An electron in a disc with a magnetic field: local-energy bounds

In effective atomic units, H = ½(−i∇ + A)² acts in the 2D continuum region r < 6, with ψ = 0 at r = 6. The vector potential A_φ = 0.025r describes a uniform field B = 0.05. States go as e^(imφ). Bound E, the lowest level with m = −3, from both sides. Levels are counted within that sector.

Bounds, including intermediate ones, are rounded outwards (lower ones down, upper ones up). Gaps and shortfalls come from the printed numbers.

Here ½(m/r + A_φ)² = 4.5/r² − 0.075 + 0.0003125r². Since −0.075 + 0.0003125r² ≥ −0.075, and the lowest level without it is at least 0.5653, E ≥ 0.4903.

Put r = 6x and write the radial function as r³ f(x). On 0 < x < 1,
  Hf = [−100x f″ − 700f′ − (540x − 81x³)f]/(7200x).
The boundary condition is f(1) = 0. If f > 0 inside, E lies between the extremes of the local energy e = Hf/f (Barta). For e to stay finite, f needs f′(0) = 0 and f″(1) = −7f′(1).

For f = a₀ + a₁x + a₂x² + a₃x³ that means a₁ = 0, a₀ + a₁ + a₂ + a₃ = 0 and 7a₁ + 16a₂ + 27a₃ = 0, so f = 11 − 27x² + 16x³ = (1 − x)(11 + 11x − 16x²). Then e = (4140 − 660x + 1059x² + 99x³ − 144x⁴)/(8800 + 8800x − 12800x²), which is least near x = 0.34 and greatest at x = 1, so 0.391 ≤ E ≤ 0.93625.

Degree 5 allows:
  f = (1 − x)(5 + 5x − 8x² − 4x³ + 4x⁴) = 5 − 13x² + 4x³ + 8x⁴ − 4x⁵,
  f′ = −26x + 12x² + 32x³ − 20x⁴,
  f″ = −26 + 24x + 96x² − 80x³,
  7200x·Hf = 18100x − 10800x² − 24575x³ + 19840x⁴ − 5373x⁵ + 2484x⁶ + 648x⁷ − 324x⁸,
  e = (18100 + 7300x − 17275x² + 2565x³ − 2808x⁴ − 324x⁵ + 324x⁶)/(36000 + 36000x − 57600x² − 28800x³ + 28800x⁴).
Expand both polynomials in x^j(1 − x)^(6 − j):
j | numerator | denominator | ratio
0 | 18100 | 36000 | 0.503
1 | 115900 | 252000 | 0.460
2 | 290725 | 662400 | 0.439
3 | 368465 | 820800 | 0.449
4 | 245737 | 496800 | 0.495
5 | 77755 | 136800 | 0.568
6 | 7882 | 14400 | 0.547
The denominators are positive, so f has no other zero and e is a weighted mean of the ratios. Rows 2 and 5, rounded outwards, prove 0.438 ≤ E ≤ 0.569. Subdivision sharpens that to 0.456 ≤ E ≤ 0.551, with e least near x = 0.34.

Degree 8 does better:
  f = (1 − x)(23 + 23x − 36x² − 35x³ + 19x⁴ + 42x⁵ − 36x⁶ + 8x⁷) = 23 − 59x² + x³ + 54x⁴ + 23x⁵ − 78x⁶ + 44x⁷ − 8x⁸,
  f′ = −118x + 3x² + 216x³ + 115x⁴ − 468x⁵ + 308x⁶ − 64x⁷,
  f″ = −118 + 6x + 648x² + 460x³ − 2340x⁴ + 1848x⁵ − 448x⁶,
  7200x·Hf = 81980x − 2700x² − 182277x³ − 127040x⁴ + 527661x⁵ − 412739x⁶ + 136094x⁷ − 21897x⁸ − 1998x⁹ + 3564x¹⁰ − 648x¹¹,
  e = (81980 + 79280x − 102997x² − 230037x³ + 297624x⁴ − 115115x⁵ + 20979x⁶ − 918x⁷ − 2916x⁸ + 648x⁹)/(165600 + 165600x − 259200x² − 252000x³ + 136800x⁴ + 302400x⁵ − 259200x⁶ + 57600x⁷).
Expand both polynomials in x^j(1 − x)^(9 − j):
j | numerator | denominator | ratio
0 | 81980 | 165600 | 0.49505
1 | 817100 | 1656000 | 0.49342
2 | 3482523 | 7027200 | 0.49558
3 | 8155144 | 16480800 | 0.49483
4 | 11523625 | 23320800 | 0.49414
5 | 10196635 | 20592000 | 0.49517
6 | 5657124 | 11390400 | 0.49666
7 | 1905197 | 3837600 | 0.49646
8 | 356704 | 720000 | 0.49542
9 | 28528 | 57600 | 0.49528
Rows 1 and 6, rounded outwards, prove 0.49341 ≤ E ≤ 0.49666. Subdivision sharpens that to 0.49448 ≤ E ≤ 0.49596, with e least near x = 0.09.

The next level in the sector is Δ ≈ 0.757 higher. Polynomials fitted to flatten e about a numerical solution's energy, checked exactly, give:
degree | lower | upper | gap/Δ | seconds
5 | 0.467 | 0.519 | 0.069 | 0.008
7 | 0.4940 | 0.4970 | 0.0040 | 0.01
9 | 0.495546 | 0.495624 | 1.0e-4 | 0.01
11 | 0.4955860 | 0.4955875 | 2.0e-6 | 0.02
14 | 0.49558674351 | 0.49558674400 | 6.5e-10 | 0.02

At E ≈ 0.4956 the eigenfunction's series begins 1 − 2.57x² + 2.66x⁴, and f/23 begins 1 − 2.57x² + 0.0435x³ + 2.35x⁴ + x⁵. The printed f of degree 8 has ⟨r⟩ ≈ 4.007, against 4.007 for the eigenfunction (both uncertified). Its bounds are 0.0020 Δ apart, while its mean energy is only 1.8e-7 Δ above E (from unrounded values). The comparison bound falls short of the best upper bound by 0.0070 Δ (potential's minimum).

Local-energy bounds on the lowest level at five values of m:
m | lower | upper
1 | 0.23265 | 0.23266
0 | 0.08276 | 0.08277
−1 | 0.18265 | 0.18266
−2 | 0.32091 | 0.32092
−3 | 0.49558 | 0.49559
So E lies above the lowest levels of m = 1, 0, −1 and −2.